Zero-point energy of ²³Na¹³⁰Te from local energies

The ²Π state of ²³Na¹³⁰Te, not rotating and with electron spin ignored, is modelled in cm⁻¹ on the whole line by

H = −0.863 d²/dx² + V, V = 15600y² − 200y³ + 2100y⁴, y = 1 − e⁻ˣ < 1.

Here x = 1(r − 2.819) for a bond length r in Å, and the reduced mass 19.533 u gives the kinetic coefficient K = 0.863. V was fitted to CCSD(T)/def2-TZVPP energies from 2.50 to 3.28 Å (rms error 1 cm⁻¹ about its unrounded minimum) and made to keep a single well outside that range; the rounded numbers define H.

Enclose the lowest eigenvalue E₀, and test the spectroscopic formulas for ²³Na¹³⁰Te against it. All claims are about this model, not about experiment.

Bounds, including any figure marked "at least", are rounded outwards (lower ones down, upper ones up). Slacks and percentages come from the printed numbers.

Expanding, V = 15600(x² − 1.013x³ + 0.7372x⁴ + …). Perturbation theory then gives levels Y₀₀ + ωₑ(v + ½) − ωₑxₑ(v + ½)², with ωₑ = 2√(0.863·15600) = 232.058613, ωₑxₑ = 0.705603 and Dunham's constant Y₀₀ = 0.044917.

A Morse curve D(y − η)² has levels (2v + 1)√(KD)(1 − η) − K(v + ½)². With D = 15610 and η = 2.3×10⁻⁵, V minus that curve is about −8.258×10⁻⁶ + 0.7181y − 10y² − 200y³ + 2100y⁴, which is at least −0.027 (lowest at y = −0.040). So

E₀ ≥ √(0.863·15610)·0.999977 − 0.863/4 − 0.027 ≥ 115.821.

For A = d/dx + W(y), H = K A†A + U with U = V − KW² + K(1 − y)dW/dy, so E₀ ≥ min U. A linear W repeats the Morse comparison. A term wy² in W would cancel the −200y³ at w ≈ −0.861, and keeps U bounded below for |w| < √(2100/0.863) = 49.3. Take

W = −0.5064 + 134.52y − 0.86y²,
U ≈ 115.8695 + 0.001602y − 15.8y² − 0.3239y³ + 2099y⁴.

U has minima 115.8397 at y = −0.061 and 115.8398 at y = 0.061, so E₀ ≥ 115.839. That removes 24% of the Morse bound's slack. It is still 0.058 under the best upper bound below, 115.8974404. In an uncertified grid solution the discarded K⟨A†A⟩ accounts for 7.9×10⁻⁵ cm⁻¹, and the rest is the mean of U above the bound.

From above, take φ = exp(−134.19x − 134.7e⁻ˣ). Integrating by parts, 269.4⟨yⁿ⁺¹⟩ = (1.02 − n)⟨yⁿ⟩ + n⟨yⁿ⁻¹⟩, so ⟨y⟩ = 0.003786, ⟨y²⟩ = 0.00371223357, ⟨y³⟩ = 1.4604×10⁻⁵ and ⟨y⁴⟩ = 4.12316×10⁻⁵. The kinetic energy is 0.863·134.19/2, and

E₀ ≤ ⟨H⟩ ≈ 57.9029850 + 57.9108437 − 0.0029209 + 0.0865863, at most 115.897495.

The local energy Hφ/φ ≈ 116.022 + 2.325y − 58.35y² − 200y³ + 2100y⁴ has variance σ² = 0.043575. Also V ≥ 15600y² − 0.1, which puts E₁ above 346. Temple's inequality, E₀ ≥ ⟨H⟩ − σ²/(E₁ − ⟨H⟩), then lowers ⟨H⟩ by 0.043575/(346 − 115.897495) ≈ 0.0001894, to E₀ ≥ 115.897304.

Now multiply φ by a polynomial F(y). Any positive ψ gives Barta's bound E₀ ≥ min Hψ/ψ, which is the factorization with W = −ψ′/ψ; a linear program chooses F for it. Temple's bound uses the F of lowest energy (Ritz's). Each slack is the distance below 115.8974404, relative to the anharmonic shift |E₀ − ωₑ/2| = 0.132.

degree ≤ | Barta | slack | Temple | slack | Ritz (upper) | time
0 | 115.44 | 347% | 115.897304 | 0.10% | 115.897495 | 200 ms
2 | 115.812 | 65% | 115.89730 | 0.11% | 115.897489 | 400 ms
4 | 115.843 | 41% | 115.8974392 | 0.00091% | 115.8974406 | 500 ms
6 | 115.8960 | 1.1% | 115.8974403 | 7.6×10⁻⁵% | 115.8974404 | 700 ms
8 | 115.897394 | 0.035% | 115.8974403 | 7.6×10⁻⁵% | 115.8974404 | 2.4 s

Barta's certificate for degree ≤ 4 is F = 1 − 0.0034y + 0.09y² + 0.36y³ + 0.11y⁴. Its local energy dips to 115.8430 at y = −0.060 and 115.8442 at y = 0.057, while φ has an rms width of 0.061 in y. Sturm's theorem shows that neither F nor (H − 115.843)(Fφ)/φ has a root with y ≤ 1.

Barta's bound passes Temple's for φ alone at degree 8. For ²³Na¹³⁰Te the best enclosure is 115.8974403 ≤ E₀ ≤ 115.8974404 cm⁻¹. Hence ωₑ/2 = 116.029 is too high by at least 0.13, ωₑ/2 − ωₑxₑ/4 = 115.8529 is too low by at least 0.044 and ωₑ/2 − ωₑxₑ/4 + Y₀₀ = 115.897823 is too high by at least 0.00038.

Gaps and ratios use the printed bounds unless stated. Intermediate decimals and uncertified values are each rounded from full precision. The final lower bound is the table's at degree 6, and the worked certificates are lower rungs.